Local energies for the transverse-field Ising model on a star with five arms

The bonds ⟨ij⟩ are 1–2, 1–3, 1–4, 1–5, 1–6. With Pauli matrices, H = Σ J ZᵢZⱼ − Σ h Xᵢ. Enclose the lowest eigenvalue E₀ for
  (a) J = −1; h = 3
  (b) J = −1; h = 4 on site 1 and 2 elsewhere
  (c) J = −1; h = 4

Bounds are rounded outwards (lower ones down, upper ones up). Percentages come from the rounded numbers as printed.

(a) No off-diagonal element is positive, so by Perron–Frobenius some ground state is nonnegative and has every symmetry. Up to the site permutations (2 3 4 5 6) and (2 3), and flipping all spins, the amplitudes (with their weights) are ψ₁ on ↑↑↑↑↑↑ (2), ψ₂ on ↓↑↑↑↑↑ (2), ψ₃ on ↑↓↑↑↑↑ (10), ψ₄ on ↓↓↑↑↑↑ (10), ψ₅ on ↑↓↓↑↑↑ (20), ψ₆ on ↓↓↓↑↑↑ (20). The weight w counts the configurations that share an amplitude. H is symmetric for the squared norm Σ wψ², and ⟨H⟩ = Σ wψ(Hψ)/Σ wψ². On the amplitudes, H acts as
  (Hψ)₁ = −5ψ₁ − 3ψ₂ − 15ψ₃
  (Hψ)₂ = −3ψ₁ + 5ψ₂ − 15ψ₄
  (Hψ)₃ = −3ψ₁ − 3ψ₃ − 3ψ₄ − 12ψ₅
  (Hψ)₄ = −3ψ₂ − 3ψ₃ + 3ψ₄ − 12ψ₆
  (Hψ)₅ = −6ψ₃ − ψ₅ − 12ψ₆
  (Hψ)₆ = −6ψ₄ − 12ψ₅ + ψ₆
The row sums are −23, −13, −21, −15, −19, −17, so E₀ ≥ −23 (Gershgorin).

For any positive ψ, the lowest level is a weighted average of the entry-by-entry ratios Hψ/ψ, as the overlap of ψ with that nonnegative ground state shows. So the least ratio is a lower bound (Barta), while ⟨H⟩ is an upper bound. ψ = (6, 4, 5, 4, 4, 4) gives Hψ = (−117, −58, −93, −63, −82, −68), with ratios −19.5, −14.5, −18.6, −15.75, −20.5, −17. The least gives E₀ ≥ −41/2 = −20.5, and ⟨H⟩ = (−1404 − 464 − 4650 − 2520 − 6560 − 5440)/(72 + 32 + 250 + 160 + 320 + 320) ≤ −18.2305.

ψ = (20, 9, 16, 10, 13, 11) gives Hψ = (−367, −165, −294, −177, −241, −205), with ratios of about −18.35, −18.33, −18.375, −17.7, −18.54, −18.64. The least gives E₀ ≥ −205/11 ≥ −18.6364, and ⟨H⟩ = (−14680 − 2970 − 47040 − 17700 − 62660 − 45100)/(800 + 162 + 2560 + 1000 + 3380 + 2420) ≤ −18.4218.

ψ = (70, 31, 56, 34, 46, 39) gives Hψ = (−1283, −565, −1032, −627, −850, −717), with ratios of about −18.33, −18.23, −18.43, −18.44, −18.48, −18.38. The least gives E₀ ≥ −425/23 ≥ −18.4783, and ⟨H⟩ = (−179620 − 35030 − 577920 − 213180 − 782000 − 559260)/(9800 + 1922 + 31360 + 11560 + 42320 + 30420) ≤ −18.4249.

Hence −18.4783 ≤ E₀ ≤ −18.4249, a gap of 0.40% of the trial energy's depth below the best unsymmetrized configuration (at −5). Numerically (uncertified) E₀ ≈ −18.4251, so the lower bound has over 99% of the slack.

(b) Now
  (Hψ)₁ = −5ψ₁ − 4ψ₂ − 10ψ₃
  (Hψ)₂ = −4ψ₁ + 5ψ₂ − 10ψ₄
  (Hψ)₃ = −2ψ₁ − 3ψ₃ − 4ψ₄ − 8ψ₅
  (Hψ)₄ = −2ψ₂ − 4ψ₃ + 3ψ₄ − 8ψ₆
  (Hψ)₅ = −4ψ₃ − ψ₅ − 10ψ₆
  (Hψ)₆ = −4ψ₄ − 10ψ₅ + ψ₆
The row sums are −19, −9, −17, −11, −15, −13, so E₀ ≥ −19.

ψ = (6, 4, 5, 4, 4, 4) gives Hψ = (−96, −44, −75, −48, −64, −52), with ratios −16, −11, −15, −12, −16, −13. The least gives E₀ ≥ −16, and ⟨H⟩ = (−1152 − 352 − 3750 − 1920 − 5120 − 4160)/(72 + 32 + 250 + 160 + 320 + 320) = −8227/577 ≤ −14.2582.

ψ = (20, 9, 15, 9, 12, 10) gives Hψ = (−286, −125, −217, −131, −172, −146), with ratios of about −14.3, −13.89, −14.47, −14.56, −14.33, −14.6. The least gives E₀ ≥ −73/5 = −14.6, and ⟨H⟩ = (−11440 − 2250 − 32550 − 11790 − 41280 − 29200)/(800 + 162 + 2250 + 810 + 2880 + 2000) ≤ −14.4360.

ψ = (85, 38, 65, 40, 52, 44) gives Hψ = (−1227, −550, −941, −568, −752, −636), with ratios of about −14.44, −14.47, −14.48, −14.2, −14.46, −14.45. The least gives E₀ ≥ −941/65 ≥ −14.4770, and ⟨H⟩ = (−208590 − 41800 − 611650 − 227200 − 782080 − 559680)/(14450 + 2888 + 42250 + 16000 + 54080 + 38720) ≤ −14.4368.

Hence −14.4770 ≤ E₀ ≤ −14.4368, a gap of 0.43% of the trial energy's depth below the best unsymmetrized configuration (at −5). Numerically E₀ ≈ −14.4372, so the lower bound has over 99% of the slack.

(c) Now
  (Hψ)₁ = −5ψ₁ − 4ψ₂ − 20ψ₃
  (Hψ)₂ = −4ψ₁ + 5ψ₂ − 20ψ₄
  (Hψ)₃ = −4ψ₁ − 3ψ₃ − 4ψ₄ − 16ψ₅
  (Hψ)₄ = −4ψ₂ − 4ψ₃ + 3ψ₄ − 16ψ₆
  (Hψ)₅ = −8ψ₃ − ψ₅ − 16ψ₆
  (Hψ)₆ = −8ψ₄ − 16ψ₅ + ψ₆
The row sums are −29, −19, −27, −21, −25, −23, so E₀ ≥ −29.

ψ = (20, 11, 17, 12, 15, 13) gives Hψ = (−484, −265, −419, −284, −359, −323), with ratios of about −24.2, −24.09, −24.65, −23.67, −23.93, −24.85. The least gives E₀ ≥ −323/13 ≥ −24.8462, and ⟨H⟩ = (−19360 − 5830 − 71230 − 34080 − 107700 − 83980)/(800 + 242 + 2890 + 1440 + 4500 + 3380) ≤ −24.3118.

ψ = (90, 49, 77, 53, 67, 59) gives Hψ = (−2186, −1175, −1875, −1289, −1627, −1437), with ratios of about −24.29, −23.98, −24.35, −24.32, −24.28, −24.36. The least gives E₀ ≥ −1437/59 ≥ −24.3560, and ⟨H⟩ = (−393480 − 115150 − 1443750 − 683170 − 2180180 − 1695660)/(16200 + 4802 + 59290 + 28090 + 89780 + 69620) ≤ −24.3160.

Hence −24.3560 ≤ E₀ ≤ −24.3160, a gap of 0.21% of the trial energy's depth below the best unsymmetrized configuration (at −5). Numerically E₀ ≈ −24.3161, so the lower bound has over 99% of the slack.